Keeping one direction of a positive remainder for a quadratic-plus-quartic potential in five dimensions

(a) A particle in five dimensions has H = −∇² + V with V = r⁴/2 + r²/4 (ħ²/2m = 1). E₀ is its lowest energy. Compare V with a solvable potential, then improve that bound by the Cauchy–Schwarz inequality.
(b) As in (a), with V = r⁴/2 + r².
(c) As in (a), with V = r⁴/2 + 2r².

Bounds are rounded outwards (lower ones down, upper ones up). Percentages come from the rounded numbers as printed.

(a) The ground state has no node, so work among radial states. Here ∇²ψ = ψ″ + 4ψ′/r, with weight r⁴.

With the harmonic potential V₀ = 49r²/16, H₀ has levels eₙ = (7/4)(4n + 5). It has φ = e^(−7r²/8) at energy e₀ = 35/4 and a gap Δ = 7 above it. The remainder P = V − V₀ + 4 is nonnegative,
  V − V₀ + 4 = r⁴/2 − 45r²/16 + 4 = (1/2)(r² − 45/16)² + 23/512 ≥ 0
and dropping it gives E₀ ≥ 35/4 − 4 = 19/4.

Keep instead P ≥ |Pφ⟩⟨Pφ|/⟨P⟩ and H₀ ≥ e₀ + Δ(1 − |φ⟩⟨φ|). Their sum exceeds e₀ by at least the lower eigenvalue δ of a 2 × 2 matrix on the span of φ and Pφ, with trace Δ + ⟨P²⟩/⟨P⟩ and determinant Δ⟨P⟩. Averaging over the normalized φ², ⟨rⁿ⁺²⟩/⟨rⁿ⟩ = 2(n + 5)/7, so ⟨r²⟩ = 10/7, ⟨r⁴⟩ = 20/7, ⟨r⁶⟩ = 360/49 and ⟨r⁸⟩ = 7920/343. Then
  ⟨P⟩ = ⟨r⁴/2 − 45r²/16 + 4⟩ = 10/7 − 225/56 + 4 = 79/56
  ⟨P²⟩ = ⟨r⁸/4 − 45r⁶/16 + 3049r⁴/256 − 45r²/2 + 16⟩ = 1980/343 − 2025/98 + 15245/448 − 225/7 + 16 = 65757/21952
  trace = 7 + (65757/21952)/(79/56) = 282533/30968 and determinant = 79/8
so E₀ ≥ 19/4 + δ = 19/4 + 282533/61936 − √((282533/61936)² − 79/8) > 6.005. From above, φ itself gives E₀ ≤ 19/4 + 79/56 = 345/56 < 6.161.

Take ψ = (1 + 3r²/4)φ with φ = e^(−9r²/8), so that ψ′/φ = −27r³/16 − 3r/4. Averaging over the normalized φ², ⟨rⁿ⁺²⟩/⟨rⁿ⟩ = 2(n + 5)/9, so ⟨r²⟩ = 10/9, ⟨r⁴⟩ = 140/81, ⟨r⁶⟩ = 280/81 and ⟨r⁸⟩ = 6160/729. Then
  norm = ⟨9r⁴/16 + 3r²/2 + 1⟩ = 35/36 + 5/3 + 1 = 131/36
  kinetic = ⟨729r⁶/256 + 81r⁴/32 + 9r²/16⟩ = 315/32 + 35/8 + 5/8 = 475/32
  potential = ⟨9r⁸/32 + 57r⁶/64 + 7r⁴/8 + r²/4⟩ = 385/162 + 665/216 + 245/162 + 5/18 = 1565/216
and E₀ ≤ (475/32 + 1565/216)/(131/36) = 19085/3144 < 6.071.

So 6.005 ≤ E₀ ≤ 6.071, a gap of 1.1% of the zero-point energy. Numerically (uncertified) E₀ ≈ 6.0540. On the same scale the lower bounds 4.750 and 6.005 miss it by 22% and 0.81%, and the upper bounds 6.161 and 6.071 by 1.8% and 0.28%. The projection recovers 96% of what dropping P lost.

(b) With the harmonic potential V₀ = 4r², H₀ has levels eₙ = 2(4n + 5). It has φ = e^(−r²) at energy e₀ = 10 and a gap Δ = 8 above it. The remainder P = V − V₀ + 9/2 is nonnegative,
  V − V₀ + 9/2 = r⁴/2 − 3r² + 9/2 = (1/2)(r² − 3)² ≥ 0
and dropping it gives E₀ ≥ 10 − 9/2 = 11/2.

Averaging over the normalized φ², ⟨rⁿ⁺²⟩/⟨rⁿ⟩ = (n + 5)/4, so ⟨r²⟩ = 5/4, ⟨r⁴⟩ = 35/16, ⟨r⁶⟩ = 315/64 and ⟨r⁸⟩ = 3465/256. Then
  ⟨P⟩ = ⟨r⁴/2 − 3r² + 9/2⟩ = 35/32 − 15/4 + 9/2 = 59/32
  ⟨P²⟩ = ⟨r⁸/4 − 3r⁶ + 27r⁴/2 − 27r² + 81/4⟩ = 3465/1024 − 945/64 + 945/32 − 135/4 + 81/4 = 4761/1024
  trace = 8 + (4761/1024)/(59/32) = 19865/1888 and determinant = 59/4
so E₀ ≥ 11/2 + δ = 11/2 + 19865/3776 − √((19865/3776)² − 59/4) > 7.165. From above, φ itself gives E₀ ≤ 11/2 + 59/32 = 235/32 < 7.344.

Take ψ = (1 + r²)φ with φ = e^(−5r²/4), so that ψ′/φ = −5r³/2 − r/2. Averaging over the normalized φ², ⟨rⁿ⁺²⟩/⟨rⁿ⟩ = (n + 5)/5, so ⟨r²⟩ = 1, ⟨r⁴⟩ = 7/5, ⟨r⁶⟩ = 63/25 and ⟨r⁸⟩ = 693/125. Then
  norm = ⟨r⁴ + 2r² + 1⟩ = 7/5 + 2 + 1 = 22/5
  kinetic = ⟨25r⁶/4 + 5r⁴/2 + r²/4⟩ = 63/4 + 7/2 + 1/4 = 39/2
  potential = ⟨r⁸/2 + 2r⁶ + 5r⁴/2 + r²⟩ = 693/250 + 126/25 + 7/2 + 1 = 1539/125
and E₀ ≤ (39/2 + 1539/125)/(22/5) = 723/100 = 7.23.

So 7.165 ≤ E₀ ≤ 7.230, a gap of 0.90% of the zero-point energy. Numerically (uncertified) E₀ ≈ 7.2037. On the same scale the lower bounds 5.500 and 7.165 miss it by 24% and 0.54%, and the upper bounds 7.344 and 7.230 by 1.9% and 0.37%. The projection recovers 98% of what dropping P lost.

(c) With the harmonic potential V₀ = 4r², H₀ has levels eₙ = 2(4n + 5). It has φ = e^(−r²) at energy e₀ = 10 and a gap Δ = 8 above it. The remainder P = V − V₀ + 2 is nonnegative,
  V − V₀ + 2 = r⁴/2 − 2r² + 2 = (1/2)(r² − 2)² ≥ 0
and dropping it gives E₀ ≥ 10 − 2 = 8.

Averaging over the normalized φ², ⟨rⁿ⁺²⟩/⟨rⁿ⟩ = (n + 5)/4, so ⟨r²⟩ = 5/4, ⟨r⁴⟩ = 35/16, ⟨r⁶⟩ = 315/64 and ⟨r⁸⟩ = 3465/256. Then
  ⟨P⟩ = ⟨r⁴/2 − 2r² + 2⟩ = 35/32 − 5/2 + 2 = 19/32
  ⟨P²⟩ = ⟨r⁸/4 − 2r⁶ + 6r⁴ − 8r² + 4⟩ = 3465/1024 − 315/32 + 105/8 − 10 + 4 = 681/1024
  trace = 8 + (681/1024)/(19/32) = 5545/608 and determinant = 19/4
so E₀ ≥ 8 + δ = 8 + 5545/1216 − √((5545/1216)² − 19/4) > 8.5545. From above, φ itself gives E₀ ≤ 8 + 19/32 = 275/32 < 8.5938.

Take ψ = (1 + r²/2)φ with φ = e^(−5r²/4), so that ψ′/φ = −5r³/4 − 3r/2. Averaging over the normalized φ², ⟨rⁿ⁺²⟩/⟨rⁿ⟩ = (n + 5)/5, so ⟨r²⟩ = 1, ⟨r⁴⟩ = 7/5, ⟨r⁶⟩ = 63/25 and ⟨r⁸⟩ = 693/125. Then
  norm = ⟨r⁴/4 + r² + 1⟩ = 7/20 + 1 + 1 = 47/20
  kinetic = ⟨25r⁶/16 + 15r⁴/4 + 9r²/4⟩ = 63/16 + 21/4 + 9/4 = 183/16
  potential = ⟨r⁸/8 + r⁶ + 5r⁴/2 + 2r²⟩ = 693/1000 + 63/25 + 7/2 + 2 = 8713/1000
and E₀ ≤ (183/16 + 8713/1000)/(47/20) = 40301/4700 < 8.5747.

So 8.5545 ≤ E₀ ≤ 8.5747, a gap of 0.24% of the zero-point energy. Numerically (uncertified) E₀ ≈ 8.57308. On the same scale the lower bounds 8.0000 and 8.5545 miss it by 6.7% and 0.22%, and the upper bounds 8.5938 and 8.5747 by 0.24% and 0.019%. The projection recovers 97% of what dropping P lost.